Ising triangular prism of six spins with a mode that stretches one bond and shortens another

With Pauli matrices X, Y, Z, and no cut-off on the quanta, whose energy is the unit,
H = h + a†a + gV(a + a†), g = 0.8,
h = X₁ + X₂ + X₃ + X₄ + X₅ + X₆ − 0.25(Z₁Z₂ + Z₁Z₃ + Z₁Z₄ + Z₂Z₃ + Z₂Z₅ + Z₃Z₆ + Z₄Z₅ + Z₄Z₆ + Z₅Z₆),
V = Z₁Z₂ − Z₁Z₄.
Enclose the lowest energy E.

Bounds are rounded outwards (lower ones down, upper ones up). Gaps come from the printed numbers.

h has the lowest level −6.160. With |A|² = A†A, dropping |a + gV|² leaves h − 0.64V² ≥ −7.759, where
V² = 2 − 2Z₂Z₄.
The bound ignores the commutators
C = [h, V] = −2i(Y₁Z₂ + Z₁Y₂ − Y₁Z₄ − Z₁Y₄),
D = [V, C] = −8X₁ − 4(X₂ + X₄) + 8X₁Z₂Z₄,
C†C = 16 + 8(X₁X₂ + X₁X₄ − Y₂Y₄ − Z₂Z₄).

Eigenstates have ⟨[H, Va]⟩ = ⟨(C − V)a − gV²⟩ = 0. Adding cg times this and its adjoint turns the square into |a + g(1 − c)V − gcC|², and leaves h − g²[(1 + c²)V² − c(1 − c)D + c²C†C]. Its lowest level, a lower bound on E for any c, is at least −7.243 at c = 0.05, −6.901 at 0.1, −6.735 at 0.15, −7.215 at 0.2 and −8.007 at 0.25 (near the best of eleven values tried, 30 ms in all). For c = 0.15 the operator is
h − 0.6544V² + 0.0816D − 0.0144C†C = −1.5392 + 0.3472X₁ + 0.6736(X₂ + X₄) + X₃ + X₅ + X₆ − 0.1152(X₁X₂ + X₁X₄ − Y₂Y₄) − 0.25(Z₁Z₂ + Z₁Z₃ + Z₁Z₄ + Z₂Z₃ + Z₂Z₅ + Z₃Z₆ + Z₄Z₅ + Z₄Z₆ + Z₅Z₆) + 1.424Z₂Z₄ + 0.6528X₁Z₂Z₄.

The adiabatic bound works with the coordinate q = (a + a†)/2 instead. The zero-point energy of an oscillator of frequency κ gives a†a ≥ (1 − κ²)q² − (1 − κ)/2, and what is left can be minimized at each q. The lowest level of h + 1.6qV is concave in q, so it lies above its chords, and its slope is at most 3.2 in size. At q = −2, −1.75, …, 2 it is at least −10.025, −9.302, −8.605, −7.949, −7.354, −6.851, −6.473, −6.241, −6.16, −6.228, −6.445, −6.809, −7.299, −7.884, −8.534, −9.225, −9.945. With κ = 0.15 the worst piece is −4.669 + 2.624q + 0.9775q² − 0.425, at q ≈ −1.342, so E ≥ −6.855. A finer and wider grid gives −6.850 at κ = 0.15, and a coherent state at q = −1.25 gives E ≤ −6.385.

Ritz gives −6.401 with 1 quantum, −6.495 with 2, −6.581 with 4 and −6.60785 with 8. From below, E ≥ x if every 64×64 pivot Fₙ = h + n − x − (n + 1)g²VFₙ₊₁⁻¹V is positive, where a completed square shows Fₙ ≥ n/2 for large n. With that and Ritz at 25 quanta, E is in [−6.6081899, −6.6081898] (0.2 s). Relative to the shift from h's level (≈ 0.448) the gaps are 257% (square), 28% (commutator) and 54% (adiabatic).

uncertified means | h | V² | D | C†C
lowest level at c = 0 | −5.82 | 3.04 | 18.76 | 29.34
at c = 0.15 | −5.92 | 2.72 | 17.11 | 30.19
Ritz state, with ⟨a†a⟩ ≈ 0.73 | −5.37 | 2.79 | 12.10 | 30.36

As g varies, with the lower bounds on the left:
g | square | commutator (c) | adiabatic (κ) | E | coherent state
0.2 | −6.237 | −6.188 (0.15) | −6.183 (0.96) | [−6.175, −6.174] | −6.159
0.4 | −6.486 | −6.275 (0.15) | −6.252 (0.82) | [−6.226, −6.225] | −6.159
0.6 | −6.967 | −6.442 (0.15) | −6.389 (0.55) | [−6.333, −6.332] | −6.159
0.8 | −7.759 | −6.735 (0.15) | −6.850 (0.15) | [−6.609, −6.608] | −6.385
1.2 | −10.476 | −9.313 (0.05) | −9.651 (0.05) | [−9.177, −9.176] | −9.159
1.6 | −14.707 | −13.747 (0.03) | −14.027 (0) | [−13.530, −13.529] | −13.523